A quantum dot of 15 unit cubes in three layers

Layer 1:
A B ·
C D E
F G ·

Layer 2:
· · ·
H I ·
J K ·

Layer 3:
· · ·
L M ·
N O ·

Layers are stacked along z, with x to the right and y up the page. Bound the lowest eigenvalue λ of the continuum −∇² in the union of A to O, with ψ = 0 on its surface. Which shared faces matter most to the lower bound?

Bounds are rounded outwards (lower ones down, upper ones up). Gaps and losses come from the printed bounds.

Enlarging the dot lowers λ, so the enclosing 3×3×3 box gives λ ≥ π²(1/9 + 1/9 + 1/9) ≥ 3.289. The ball of the same volume 15, with a radius just under 1.5300, lies lower too (Faber–Krahn), so λ ≥ π²/1.5300² ≥ 4.216. Along a wall-to-wall chord of length ℓ, the kinetic energy is at least π²/ℓ² per unit probability. Summed over the axis-parallel chords through a point, 1/ℓ² is 1/9 + 1/9 + 1/9 = 1/3 in C and D; 1/9 + 1/9 + 1/4 = 17/36 in F and G; 1/9 + 1/4 + 1/4 = 11/18 in H, I, J, K, L, M, N and O; 1/9 + 1/4 + 1 = 49/36 in A and B; 1/9 + 1 + 1 = 19/9 in E. So λ ≥ π²/3 ≥ 3.289.

A plane section, which costs at least its own lowest level (certified separately), can replace two of the chords. Each cube then pays for its section and for the chord normal to it.

normal | sections and their lower bounds | a cheapest cube | λ ≥
x | ACFHJLN, BDGIKMO 3.47; E 19.73 | C: 3.47 + π²/9 | 4.56
y | CDEHILM 3.47; FGJKNO 3.56; AB 12.33 | C: 3.47 + π²/9 | 4.56
z | ABCDEFG 3.26; HIJK, LMNO 4.93 | C: 3.26 + π²/9 | 4.35

The inscribed 2×2×3 box CDFGHIJKLMNO gives λ ≤ 11π²/18 ≤ 6.032. A better trial state mixes the normalized ground states of two boxes, each extended by zero: u₁ on CDFGHIJKLMNO (2×2×3, level 6.032) and u₂ on ABCDFG (2×3×1, level 13.44). Where they overlap, (∫uᵢuⱼ, ∫∇uᵢ·∇uⱼ) is (0.290, 1.36) for u₁u₂. These are rounded to the safe side, and ψ = 50u₁ + 3u₂ has ∫ψ² ≥ 2596 and ∫|∇ψ|² ≤ 15608.96, so λ ≤ 6.013.

Hersch's method gives each shared face its own number p, and adds p∫ψ² over that face to the energy on one side and −p∫ψ² on the other, which changes nothing in total. Each cube then separates into intervals with these Robin coefficients at their ends (∞ at walls), and λ is at least the lowest cube's level. The table gives each interval's two coefficients and its ground state, with rounded constants and coordinates measured within the cube, and adds up the exact levels, each rounded down.

cube | x ends: ground state | y | z | level ≥
A | (∞, −0.25): sin(1.39x) | (−2.48, ∞): sinh(2.44(1−y)) | (∞, ∞): sin(πz) | 1.941 − 5.968 + 9.869 = 5.842
B | (0.25, ∞): sin(1.72(1−x)) | (−2.67, ∞): sinh(2.64(1−y)) | (∞, ∞): sin(πz) | 2.942 − 6.987 + 9.869 = 5.824
C | (∞, −0.03): sin(1.55x) | (0.09, 2.48): sin(1.20(1−y) + 0.45) | (∞, −0.23): sin(1.41z) | 2.407 + 1.431 + 1.985 = 5.823
D | (0.03, 3.73): sin(1.27(1−x) + 0.33) | (0.31, 2.67): sin(1.34(1−y) + 0.46) | (∞, −0.02): sin(1.56z) | 1.605 + 1.782 + 2.427 = 5.814
E | (−3.73, ∞): sinh(3.73(1−x)) | (∞, ∞): sin(πy) | (∞, ∞): sin(πz) | −13.881 + 9.869 + 9.869 = 5.857
F | (∞, −0.08): sin(1.52x) | (∞, −0.09): sin(1.51y) | (∞, −0.55): sin(1.11z) | 2.304 + 2.284 + 1.234 = 5.822
G | (0.08, ∞): sin(1.62(1−x)) | (∞, −0.31): sin(1.34y) | (∞, −0.49): sin(1.18z) | 2.624 + 1.806 + 1.382 = 5.812
H | (∞, −0.05): sin(1.54x) | (0.09, ∞): sin(1.63(1−y)) | (0.23, 0.68): cos(0.898z − 0.25) | 2.366 + 2.644 + 0.807 = 5.817
I | (0.05, ∞): sin(1.60(1−x)) | (0.12, ∞): sin(1.64(1−y)) | (0.02, 0.66): cos(0.749z − 0.027) | 2.566 + 2.701 + 0.561 = 5.828
J | (∞, −0.03): sin(1.55x) | (∞, −0.09): sin(1.51y) | (0.55, 0.7): cos(1.06z − 0.48) | 2.407 + 2.284 + 1.126 = 5.817
K | (0.03, ∞): sin(1.59(1−x)) | (∞, −0.12): sin(1.49y) | (0.49, 0.7): cos(1.04z − 0.44) | 2.527 + 2.221 + 1.073 = 5.821
L | (∞, 0.01): sin(1.58x) | (−0.02, ∞): sin(1.56(1−y)) | (−0.68, ∞): sin(0.949(1−z)) | 2.487 + 2.427 + 0.900 = 5.814
M | (−0.01, ∞): sin(1.56(1−x)) | (−0.02, ∞): sin(1.56(1−y)) | (−0.66, ∞): sin(0.976(1−z)) | 2.447 + 2.427 + 0.953 = 5.827
N | (∞, 0): sin(πx/2) | (∞, 0.02): sin(1.58y) | (−0.7, ∞): sin(0.921(1−z)) | 2.467 + 2.507 + 0.847 = 5.821
O | (0, ∞): cos(πx/2) | (∞, 0.02): sin(1.58y) | (−0.7, ∞): sin(0.921(1−z)) | 2.467 + 2.507 + 0.847 = 5.821

Hence λ ≥ 5.812, set by G, which beats the planes' 4.56. Subdividing tightens this. Each row below uses the optimal p on its grid for the lower bound, and Rayleigh–Ritz with piecewise triquadratic functions for the upper one. Graded parts grow as 1:3:5 from both ends.

parts per side | numbers p | functions | lower | upper | gap/upper | time
1 | 24 | 53 | 5.821 | 5.979 | 2.6% | 10 ms
2 equal | 276 | 659 | 5.860 | 5.930 | 1.2% | 40 ms
4 equal | 2544 | 6407 | 5.889 | 5.921 | 0.54% | 0.6 s
4 graded | 2544 | 6407 | 5.898 | 5.920 | 0.37% | 0.6 s
6 graded | 8964 | 23003 | 5.907 | 5.918 | 0.19% | 8.3 s

The undivided cubes give 5.821 with optimal p. Here one face at a time is held at p = 0, a plain Neumann cut, and the others are re-optimized.

face | size of its best p | λ ≥ | loss
D–E | 3.73 | 5.639 | 0.182
B–D | 2.67 | 5.664 | 0.157
A–C | 2.49 | 5.720 | 0.101
K–O | 0.70 | 5.773 | 0.048
J–N | 0.70 | 5.774 | 0.047
H–L | 0.68 | 5.775 | 0.046
I–M | 0.66 | 5.779 | 0.042
F–J | 0.54 | 5.788 | 0.033
G–K | 0.49 | 5.792 | 0.029
D–G | 0.31 | 5.810 | 0.011
C–H | 0.23 | 5.812 | 0.009
I–K | 0.12 | 5.817 | 0.004
H–J | 0.09 | 5.818 | 0.003
C–F | 0.10 | 5.820 | 0.001

No other face costs more than the last row.